Seven strictly correlated electrons in a Gaussian dot with a dome-shaped core

In the continuous plane, seven electrons have a density ρ that is the sum of a part ∝ (1 − r²/4)^(3/2) for r < 2, holding 1.5, and a part ∝ exp(−r²/4), holding 5.5. Pairs at distance d repel with w = 1/d. V is the least mean repulsion of any plan, a joint distribution of the 7 positions with density ρ.

Bounds on V are rounded outwards (lower ones down, upper ones up), and percentages come from the printed numbers unless stated otherwise.

A first bound uses only ∫r²ρ = 1.5·(8/7) + 5.5·4 = 166/7. As Σ_{i<j} d² = 7Σ|r_i|² − |Σr_i|², the mean d² of the 21 pairs is at most (1/3)·(166/7) ≈ 7.905, and since w is falling and convex in d², V is at least 21 times w at that d²: V ≥ 7.46.

Upper bounds. The mean number N(r) within r is 1, 2, … at r = 0.681, 1.00, 1.30, 1.61, 2.01, 2.61. Cut ρ into 1400 thin annuli of equal weight, deal them into 200 equally likely configurations, optimize each one's angles and rotate it at random. Placing electrons at N(r) = t, 1 + t, 2 + t, … for 0 < t < 1 gives V ≤ 9.7977, the zigzag t, 2 − t, 2 + t, 4 − t, 4 + t, … gives 9.7401, and annealing the deal gives 9.7188 (3 s).

Lower bounds. Suppose w ≥ g = u(r) + u(r′) + Σ_{l≤L} K_l(r, r′) cos lθ at all radii and mutual angles θ, where each kernel K_l is positive semidefinite. Summed over all pairs and self-pairs, its term is a sum of squared multipole moments, which average at least those of ρ (zero for l > 0). So V ≥ 6∫ρu + ½∬ρρK₀ − ½Σ∫ρK_l(r, r). A semidefinite program finds g in 18 radial splines, and interval arithmetic checks it everywhere, lowering it slightly where needed. Gaps to the best plan are relative to its repulsion:
L | unknowns | V ≥ | gap | time | g at r = r′ = 1.4
0 | 171 | 7.5747 | 22% | 5 s | 0.357
1 | 342 | 9.2388 | 4.9% | 8 s | 0.499 + 0.189 cos θ
2 | 513 | 9.6335 | 0.88% | 8 s | 0.574 + 0.289 cos θ + 0.073 cos 2θ
3 | 684 | 9.7033 | 0.16% | 10 s | 0.611 + 0.344 cos θ + 0.111 cos 2θ + 0.025 cos 3θ
4 | 855 | 9.7038 | 0.15% | 10 s | 0.612 + 0.345 cos θ + 0.113 cos 2θ + 0.025 cos 3θ
Terms of g under 0.0005 in size are left out.

So 9.7038 ≤ V ≤ 9.7188. What follows is uncertified. In the best plan, multipole fluctuations account for 2% of the unrounded gap (l = 0) and 37% (l = 1). The rest is any other l, w − g on the plan's pairs, and discretization.

The bound's derivative approximates the Kantorovich potential v = δV/δρ; a trap −v would balance the repulsion. The last three columns are averages over the best plan, for an electron at r and for the count within r:
r | N(r) | ρ | v − v(3.6) | r² × outward force | distance to nearest neighbour | count's variance
0.3 | 0.21 | 0.72 | 2.78 | 0.05 | 1.3 | 0.16
0.52 | 0.60 | 0.68 | 2.65 | 0.21 | 1.3 | 0.24
0.77 | 1.25 | 0.61 | 2.42 | 0.63 | 1.3 | 0.19
0.97 | 1.89 | 0.55 | 2.21 | 1.11 | 1.3 | 0.33
1.2 | 2.67 | 0.46 | 1.93 | 1.76 | 1.3 | 0.32
1.3 | 3.02 | 0.42 | 1.81 | 2.05 | 1.4 | 0.09
1.5 | 3.68 | 0.34 | 1.58 | 2.62 | 1.5 | 0.25
1.8 | 4.53 | 0.22 | 1.24 | 3.34 | 1.6 | 0.52
2.1 | 5.17 | 0.15 | 0.951 | 3.93 | 1.8 | 0.56
2.4 | 5.70 | 0.10 | 0.698 | 4.41 | 1.9 | 0.21
3 | 6.42 | 0.046 | 0.296 | 5.09 | 2.3 | 0.24
3.6 | 6.78 | 0.017 | 0 | 5.55 | 2.7 | 0.17

How closely the rounded series for g follow w at r = r′ = 1.4 (rounded and not yet lowered, they can slightly exceed it):
θ | w | L = 1 | L = 2 | L = 4
15° | 2.736 | 0.682 | 0.916 | 1.061
30° | 1.380 | 0.663 | 0.861 | 0.967
45° | 0.933 | 0.633 | 0.778 | 0.838
60° | 0.714 | 0.594 | 0.682 | 0.703
75° | 0.587 | 0.548 | 0.586 | 0.586
90° | 0.505 | 0.499 | 0.501 | 0.499
105° | 0.450 | 0.450 | 0.436 | 0.443
120° | 0.412 | 0.405 | 0.393 | 0.408
150° | 0.370 | 0.335 | 0.360 | 0.370
180° | 0.357 | 0.310 | 0.358 | 0.355

Each program's dual is a relaxed pair distribution. In any plan 7 + 2⟨Σ_{i<j} cos lθ⟩ is a mean square, but these distributions need to keep it nonnegative only for l ≤ L:
l | L = 1 | L = 2 | L = 4 | plan
1 | 0.5 | 0.05 | 0.03 | 0.03
2 | −29 | 2.3 | 2.0 | 2.6
3 | 24 | −15 | 1.5 | 0.4
4 | 30 | 29 | 1.0 | 4
5 | −14 | 2.1 | 25 | 20
6 | −3 | 17 | −0.9 | 6

Some of the plan's configurations, as radii and angles from the outermost, with their repulsion before rounding:
4.0 at 0°, 1.8 at 178°, 1.6 at 248°, 1.6 at 108°, 1.2 at 318°, 1.1 at 38°, 0.21 at 180°: repulsion 9.74
3.4 at 0°, 2.0 at 161°, 1.8 at 233°, 1.5 at 93°, 1.2 at 300°, 0.92 at 21°, 0.37 at 181°: repulsion 9.77
3.1 at 0°, 2.3 at 179°, 1.7 at 250°, 1.6 at 108°, 0.95 at 315°, 0.94 at 43°, 0.47 at 180°: repulsion 9.74
2.8 at 0°, 2.5 at 179°, 1.7 at 250°, 1.7 at 108°, 0.90 at 313°, 0.87 at 45°, 0.56 at 180°: repulsion 9.72
2.6 at 0°, 2.5 at 151°, 2.3 at 232°, 1.3 at 89°, 1.1 at 289°, 0.68 at 16°, 0.64 at 182°: repulsion 9.67